Anticommutators of three-fermion operators for the Hubbard model on a graph of eight sites and eleven bonds

The number of electrons is free. H is the hopping below for each spin, plus U(n↑ − ½)(n↓ − ½) on each site. Enclose the lowest eigenvalue E₀ for
  (a) the hopping (−4c₁†c₂ − c₂†c₃ − c₂†c₄ − c₃†c₄ − c₃†c₅ − 4c₃†c₆ − c₄†c₆ − c₄†c₇ − c₅†c₆ − c₆†c₇ − 4c₇†c₈ + h.c.), with U = 32
  (b) the hopping (−2c₁†c₂ − c₂†c₃ − c₂†c₄ − 4c₃†c₄ − 4c₃†c₅ − 4c₃†c₆ − 4c₄†c₆ − c₄†c₇ − 4c₅†c₆ − c₆†c₇ − 2c₇†c₈ + h.c.), with U = 32
  (c) the hopping (−4c₁†c₂ − c₂†c₃ − 3c₂†c₄ − c₃†c₄ − c₃†c₅ − c₃†c₆ − c₄†c₆ − 3c₄†c₇ − c₅†c₆ − c₆†c₇ − 4c₇†c₈ + h.c.), with U = 16

Bounds are rounded outwards (lower ones down, upper ones up). Percentages come from the rounded numbers as printed.

(a) For the annihilator χ of one site and spin, let ζ = 2n − 1 for the opposite spin there. Let η be (U/8)ζχ plus each neighbour's annihilator times a share of that bond's hopping. Then η†η + ηη† is the number r², the sum of the squared coefficients. With A = rχ + η and B = rχ − η, A†A + BB† = 2r(r + K), where K is the site's shares of the bonds plus half its interaction. So K ≥ −r. Take
  at c₁, η = 4ζc₁ − 2c₂, r² = 16 + 4 = 20
  at c₂, η = 4ζc₂ − 2c₁ − (1/2)c₃ − (1/2)c₄, r² = 16 + 4 + 1/4 + 1/4 = 41/2
  at c₃, η = 4ζc₃ − (1/2)c₂ − (1/2)c₄ − (1/2)c₅ − 2c₆, r² = 16 + 1/4 + 1/4 + 1/4 + 4 = 83/4
  at c₄, η = 4ζc₄ − (1/2)c₂ − (1/2)c₃ − (1/2)c₆ − (1/2)c₇, r² = 16 + 1/4 + 1/4 + 1/4 + 1/4 = 17
  at c₅, η = 4ζc₅ − (1/2)c₃ − (1/2)c₆, r² = 16 + 1/4 + 1/4 = 33/2
  at c₆, η = 4ζc₆ − 2c₃ − (1/2)c₄ − (1/2)c₅ − (1/2)c₇, r² = 16 + 4 + 1/4 + 1/4 + 1/4 = 83/4
  at c₇, η = 4ζc₇ − (1/2)c₄ − (1/2)c₆ − 2c₈, r² = 16 + 1/4 + 1/4 + 4 = 41/2
  at c₈, η = 4ζc₈ − 2c₇, r² = 16 + 4 = 20
Each bond's two shares add up to its hopping, so H is the sum of the K over sites and spins, and E₀ ≥ −2(2√5 + √82/2 + √83/2 + √17 + √66/2 + √83/2 + √82/2 + 2√5) = −8√5 − 2√17 − √66 − 2√82 − 2√83 ≥ −70.5905.

For an upper bound, use a product of dimers, between which hopping has mean 0. A dimer with hopping t and repulsions U and U′ has the ground-state energy −√(4t² + (U + U′)²/16), and a lone electron has −U/4. Take the dimers 1–2, 3–6 and 7–8, and one electron on each remaining site. Then E₀ ≤ −√(64 + 256) − √(64 + 256) − √(64 + 256) − 8 − 8 = −16 − 24√5 ≤ −69.6656.

Hence −70.5905 ≤ E₀ ≤ −69.6656, a gap of 16% of the trial energy's depth below the level of separate atoms (at −64).

(b) Take
  at c₁, η = 4ζc₁ − c₂, r² = 16 + 1 = 17
  at c₂, η = 4ζc₂ − c₁ − (1/2)c₃ − (1/2)c₄, r² = 16 + 1 + 1/4 + 1/4 = 35/2
  at c₃, η = 4ζc₃ − (1/2)c₂ − 2c₄ − 2c₅ − 2c₆, r² = 16 + 1/4 + 4 + 4 + 4 = 113/4
  at c₄, η = 4ζc₄ − (1/2)c₂ − 2c₃ − 2c₆ − (1/2)c₇, r² = 16 + 1/4 + 4 + 4 + 1/4 = 49/2
  at c₅, η = 4ζc₅ − 2c₃ − 2c₆, r² = 16 + 4 + 4 = 24
  at c₆, η = 4ζc₆ − 2c₃ − 2c₄ − 2c₅ − (1/2)c₇, r² = 16 + 4 + 4 + 4 + 1/4 = 113/4
  at c₇, η = 4ζc₇ − (1/2)c₄ − (1/2)c₆ − c₈, r² = 16 + 1/4 + 1/4 + 1 = 35/2
  at c₈, η = 4ζc₈ − c₇, r² = 16 + 1 = 17
So E₀ ≥ −2(√17 + √70/2 + √113/2 + 7√2/2 + 2√6 + √113/2 + √70/2 + √17) = −7√2 − 4√6 − 4√17 − 2√70 − 2√113 ≥ −74.1834.

Take the dimers 1–2, 3–5, 4–6 and 7–8. Then E₀ ≤ −√(16 + 256) − √(64 + 256) − √(64 + 256) − √(16 + 256) = −16√5 − 8√17 ≤ −68.7619.

Hence −74.1834 ≤ E₀ ≤ −68.7619, a gap of 114% of the trial energy's depth below the level of separate atoms (at −64).

(c) Take
  at c₁, η = 2ζc₁ − (3/2)c₂, r² = 4 + 9/4 = 25/4
  at c₂, η = 2ζc₂ − (5/2)c₁ − (1/2)c₃ − (3/2)c₄, r² = 4 + 25/4 + 1/4 + 9/4 = 51/4
  at c₃, η = 2ζc₃ − (1/2)c₂ − (1/2)c₄ − (1/2)c₅ − (1/2)c₆, r² = 4 + 1/4 + 1/4 + 1/4 + 1/4 = 5
  at c₄, η = 2ζc₄ − (3/2)c₂ − (1/2)c₃ − (1/2)c₆ − (3/2)c₇, r² = 4 + 9/4 + 1/4 + 1/4 + 9/4 = 9
  at c₅, η = 2ζc₅ − (1/2)c₃ − (1/2)c₆, r² = 4 + 1/4 + 1/4 = 9/2
  at c₆, η = 2ζc₆ − (1/2)c₃ − (1/2)c₄ − (1/2)c₅ − (1/2)c₇, r² = 4 + 1/4 + 1/4 + 1/4 + 1/4 = 5
  at c₇, η = 2ζc₇ − (3/2)c₄ − (1/2)c₆ − (5/2)c₈, r² = 4 + 9/4 + 1/4 + 25/4 = 51/4
  at c₈, η = 2ζc₈ − (3/2)c₇, r² = 4 + 9/4 = 25/4
So E₀ ≥ −2(5/2 + √51/2 + √5 + 3 + 3√2/2 + √5 + √51/2 + 5/2) = −16 − 3√2 − 4√5 − 2√51 ≥ −43.4698.

Take the dimers 1–2, 3–4, 5–6 and 7–8. Then E₀ ≤ −√(64 + 64) − √(4 + 64) − √(4 + 64) − √(64 + 64) = −16√2 − 4√17 ≤ −39.1198.

Hence −43.4698 ≤ E₀ ≤ −39.1198, a gap of 61% of the trial energy's depth below the level of separate atoms (at −32).